Dicke model of 2 + 10 qubits with a direct dipole coupling

Qubits with Pauli matrices X, Y, Z form groups of N = 2 and 10, and Σₛ sums over group s. They couple to an untruncated mode through q = a + a† and yₛ = ΣₛXᵢ/√Nₛ. In units of a's quantum,
H = a†a + Σ₁Zᵢ + 2Σ₂Zᵢ + 0.3qy₁ + 0.5qy₂ + 0.25y₁².
Enclose the ground energy E over all spin sectors, and ⟨q²⟩.

Bounds and percentage ranges are rounded outwards (lower ends down, upper ends up), and product states' energies are rounded up. Gaps and percentage errors come from the printed numbers.

With |A|² = A†A, a†a = |a − a†|²/4 + q²/4 − 1/2, so the commuting coordinates x = (q, y₁, y₂) have the potential xᵀKx/4, with K = [1, 0.6, 1; 0.6, 1, 0; 1, 0, 0]. The qubits' splittings are Δ = 2, 4. If each group were an oscillator (Holstein–Primakoff), the squared frequencies would be the eigenvalues of diag(1, 2, 4)(K + diag(0, 2, 4)), so z³ − 23z² + 113.28z − 60.48 = 0 and z ≈ 0.607, 6.13, 16.3. The unrounded roots estimate E as (Σ√z − 7)/2 − 22 ≈ −21.85622. A product state with ⟨X⟩ = 0, 0, and each mode in its best Gaussian state, gives E ≤ −21.75000. Ritz's method on 1023 permutation-symmetric states about it gives E ≤ −21.84982, a gain of C ≈ 0.0998.

From below, subtract |A|²/4 for one operator A on each mode and each qubit, as if the ground state were a Gaussian in x.
For a: A = (a − a†) + 0.868q + 0.197y₁ + 0.207y₂. Its commutator leaves (0.868 − 1)/2 = −0.066.
For a qubit of group 1: A = −icY + 1.258(X − y₁/√2) + (0.272q + 1.594y₁ − 0.009y₂)/√2. Its own X has the weight 1.258 + (1.594 − 1.258)/2 = 1.426, so c = 2/1.426 ≈ 1.40252 makes the commutator supply Z. In the sum over the group, Σ(X − y/√N)² = N − y² and its cross terms cancel, so the group costs 2(c² + 1.258²)/4 ≤ 1.77482.
For a qubit of group 2: A = −icY + 2.004(X − y₂/√10) + (0.412q − 0.013y₁ + 1.992y₂)/√10. Its own X has the weight 2.004 + (1.992 − 2.004)/10 = 2.0028, so c = 4/2.0028 ≈ 1.997204, and the cost is 10(c² + 2.004²)/4 ≤ 20.0121.
Let W's rows be the linear forms in x that end each A. What is left of K is
K + diag(0, 1.258², 2.004²) − WᵀW = [0.002848, 0.000792, 0.002068; 0.000792, 0.00275, −0.000537; 0.002068, −0.000537, 0.005022].
That is positive semidefinite, with the nonzero pivots 0.0028, 0.0025, 0.0030, so E ≥ −0.066 − 1.77482 − 20.0121 = −21.85292.

With more digits, and with parts of W left out:
restriction | lower bound | gap/C | time
no x in the mode's A (adiabatic) | −22.266 | 4.2 | 10 ms
W diagonal | −22.854 | 10 | 10 ms
no q in the qubits' A | −22.129 | 2.8 | 10 ms
no y in the mode's A | −21.876 | 0.26 | 10 ms
no restriction | −21.85045 | 0.0063 | 10 ms
The oscillator estimate is too low by 5.7% to 6.5% of C.

Re-optimized squares give H + 0.01q² ≥ −21.83803 and H − 0.01q² ≥ −21.86329. Subtracting E ≤ −21.84982 and dividing shows 1.179 ≤ ⟨q²⟩ ≤ 1.347 in the ground state, where a's vacuum has 1.

With one thing changed, and C taken afresh in each row:
change | product state's ⟨X⟩ | its energy | oscillator estimate | E | gap/C
mode–qubit couplings × 0.25 | 0, 0 | −21.750000 | −21.779742 | [−21.770249, −21.770230] | 9.4e-4
× 0.5 | 0, 0 | −21.750000 | −21.793588 | [−21.784713, −21.784633] | 0.0023
× 0.75 | 0, 0 | −21.75000 | −21.81811 | [−21.81039, −21.81015] | 0.0040
× 1.5 | 0, 0 | −21.7500 | −22.0159 | [−22.0213, −22.0126] | 0.033
× 2 | 0.914, 0.679 | −23.577 | unstable | [−23.950, −23.692] | 2.2
each N × 4 | 0, 0 | −87.75000 | −87.85622 | [−87.85495, −87.85477] | 0.0017
each N × 20 | 0, 0 | −439.750000 | −439.856224 | [−439.855980, −439.855940] | 3.8e-4